Kerr modes with hopping on an infinite chain of linked triangles

The a are boson annihilation operators, with no limit on the numbers n = a†a. H is the sum of h over all shifts of the site numbers by multiples of 3. Enclose the ground-state energy per cell, e₀, for
  (a) h = 6a₁†a₁ + 4a₂†a₂ + 4a₃†a₃ + a₁†²a₁² + a₂†²a₂² + a₃†²a₃² − (3a₁ + 3a₂ + 4a₃ + 3a₂†a₁ + 6a₃†a₁ + 6a₃†a₂ + 2a₄†a₃ + h.c.)
  (b) h = 6a₁†a₁ + 6a₂†a₂ + 6a₃†a₃ + a₁†²a₁² + a₂†²a₂² + 2a₃†²a₃² − (3a₁ + 12a₂ + 8a₃ + 2a₂†a₁ + 2a₃†a₁ + 4a₃†a₂ + a₄†a₃ + h.c.)
  (c) h = −8a₁†a₁ − 4a₂†a₂ − 8a₃†a₃ + 3a₁†²a₁² + a₂†²a₂² + a₃†²a₃² − (2a₁ + 2a₃ + 6a₂†a₁ + a₃†a₁ + 6a₃†a₂ + 3a₄†a₃ + h.c.)
  (d) h = −4a₁†a₁ + 2a₂†a₂ − 4a₃†a₃ + 3a₁†²a₁² + a₂†²a₂² + 3a₃†²a₃² − (3a₁ + 12a₂ + 12a₃ + 3a₂†a₁ + 3a₃†a₁ + 3a₃†a₂ + 2a₄†a₃ + h.c.)

(a) With |A|² = A†A, put each term that changes the n's into a square:
  3|a₁ − a₂|² = 3a₁†a₁ + 3a₂†a₂ − (3a₂†a₁ + h.c.)
  6|a₁ − a₃|² = 6a₁†a₁ + 6a₃†a₃ − (6a₃†a₁ + h.c.)
  (3/10)|5a₂ − 4a₃|² = (15/2)a₂†a₂ + (24/5)a₃†a₃ − (6a₃†a₂ + h.c.)
  (1/10)|4a₃ − 5a₄|² = (8/5)a₃†a₃ + (5/2)a₄†a₄ − (2a₄†a₃ + h.c.)
  (3/2)|−2 + a₁|² = 6 + (3/2)a₁†a₁ − (3a₁ + h.c.)
  (3/2)|−2 + a₂|² = 6 + (3/2)a₂†a₂ − (3a₂ + h.c.)
  (2/5)|−5 + 2a₃|² = 10 + (8/5)a₃†a₃ − (4a₃ + h.c.)
Since a†²a² = n(n − 1), what is left, up to shifts, is −22 and a function of each whole number n:
  n₁(n₁ − 1) − 7n₁ ≥ −16, at n₁ = 4
  n₂(n₂ − 1) − 8n₂ ≥ −20, at n₂ = 4
  n₃(n₃ − 1) − 10n₃ ≥ −30, at n₃ = 5
The squares are nonnegative, so adding all this gives e₀ ≥ −88.

For an upper bound, take coherent states with α = (2, 2, 2.2) in every cell, which replace each a and a† by its α. Then ⟨h⟩ = 6·4 + 4·4 + 4·4.84 + 16 + 16 + 23.4256 − 6·2 − 6·2 − 8·2.2 − 6·4 − 12·4.4 − 12·4.4 − 4·4.4 = −74.0144.

Hence −88 ≤ e₀ ≤ −74.0144, a gap of 19% of the trial energy's depth below the vacuum (at 0).

(b) Take
  (1/6)|4a₁ − 3a₂|² = (8/3)a₁†a₁ + (3/2)a₂†a₂ − (2a₂†a₁ + h.c.)
  2|a₁ − a₃|² = 2a₁†a₁ + 2a₃†a₃ − (2a₃†a₁ + h.c.)
  (1/3)|3a₂ − 4a₃|² = 3a₂†a₂ + (16/3)a₃†a₃ − (4a₃†a₂ + h.c.)
  |a₃ − a₄|² = a₃†a₃ + a₄†a₄ − (a₄†a₃ + h.c.)
  (1/4)|−4 + 3a₁|² = 4 + (9/4)a₁†a₁ − (3a₁ + h.c.)
  (4/5)|−5 + 3a₂|² = 20 + (36/5)a₂†a₂ − (12a₂ + h.c.)
  (4/3)|−3 + 2a₃|² = 12 + (16/3)a₃†a₃ − (8a₃ + h.c.)
What is left, up to shifts, is −36 and
  n₁(n₁ − 1) − (23/12)n₁ ≥ −23/12, at n₁ = 1
  n₂(n₂ − 1) − (57/10)n₂ ≥ −111/10, at n₂ = 3
  2n₃(n₃ − 1) − (23/3)n₃ ≥ −34/3, at n₃ = 2
So e₀ ≥ −60.35.

For an upper bound, take coherent states with α = (1.2, 1.6, 1.4) in every cell. Then ⟨h⟩ = 6·1.44 + 6·2.56 + 6·1.96 + 2.0736 + 6.5536 + 2·3.8416 − 6·1.2 − 24·1.6 − 16·1.4 − 4·1.92 − 4·1.68 − 8·2.24 − 2·1.68 = −51.6096.

Hence −60.35 ≤ e₀ ≤ −51.6096, a gap of 17% of the trial energy's depth below the vacuum (at 0).

(c) Take
  |3a₁ − 2a₂|² = 9a₁†a₁ + 4a₂†a₂ − (6a₂†a₁ + h.c.)
  (1/6)|3a₁ − 2a₃|² = (3/2)a₁†a₁ + (2/3)a₃†a₃ − (a₃†a₁ + h.c.)
  6|a₂ − a₃|² = 6a₂†a₂ + 6a₃†a₃ − (6a₃†a₂ + h.c.)
  (1/2)|2a₃ − 3a₄|² = 2a₃†a₃ + (9/2)a₄†a₄ − (3a₄†a₃ + h.c.)
  |−2 + a₁|² = 4 + a₁†a₁ − (2a₁ + h.c.)
  (2/3)|−3 + a₃|² = 6 + (2/3)a₃†a₃ − (2a₃ + h.c.)
What is left, up to shifts, is −10 and
  3n₁(n₁ − 1) − 24n₁ ≥ −60, at n₁ = 4
  n₂(n₂ − 1) − 14n₂ ≥ −56, at n₂ = 7
  n₃(n₃ − 1) − (52/3)n₃ ≥ −84, at n₃ = 9
So e₀ ≥ −210.

For an upper bound, take coherent states with α = (2, 2.5, 3) in every cell. Then ⟨h⟩ = −8·4 − 4·6.25 − 8·9 + 3·16 + 39.0625 + 81 − 4·2 − 4·3 − 12·5 − 2·6 − 12·7.5 − 6·6 = −178.9375.

Hence −210 ≤ e₀ ≤ −178.9375, a gap of 17% of the trial energy's depth below the vacuum (at 0).

(d) Take
  (1/4)|4a₁ − 3a₂|² = 4a₁†a₁ + (9/4)a₂†a₂ − (3a₂†a₁ + h.c.)
  3|a₁ − a₃|² = 3a₁†a₁ + 3a₃†a₃ − (3a₃†a₁ + h.c.)
  3|a₂ − a₃|² = 3a₂†a₂ + 3a₃†a₃ − (3a₃†a₂ + h.c.)
  2|a₃ − a₄|² = 2a₃†a₃ + 2a₄†a₄ − (2a₄†a₃ + h.c.)
  (3/2)|−2 + a₁|² = 6 + (3/2)a₁†a₁ − (3a₁ + h.c.)
  6|−2 + a₂|² = 24 + 6a₂†a₂ − (12a₂ + h.c.)
  6|−2 + a₃|² = 24 + 6a₃†a₃ − (12a₃ + h.c.)
What is left, up to shifts, is −54 and
  3n₁(n₁ − 1) − (29/2)n₁ ≥ −51/2, at n₁ = 3
  n₂(n₂ − 1) − (37/4)n₂ ≥ −105/4, at n₂ = 5
  3n₃(n₃ − 1) − 18n₃ ≥ −36, at n₃ = 3
So e₀ ≥ −567/4 = −141.75.

For an upper bound, take coherent states with α = (1.6, 2, 1.8) in every cell. Then ⟨h⟩ = −4·2.56 + 2·4 − 4·3.24 + 3·6.5536 + 16 + 3·10.4976 − 6·1.6 − 24·2 − 24·1.8 − 6·3.2 − 6·2.88 − 6·3.6 − 4·2.88 = −118.4464.

Hence −141.75 ≤ e₀ ≤ −118.4464, a gap of 20% of the trial energy's depth below the vacuum (at 0).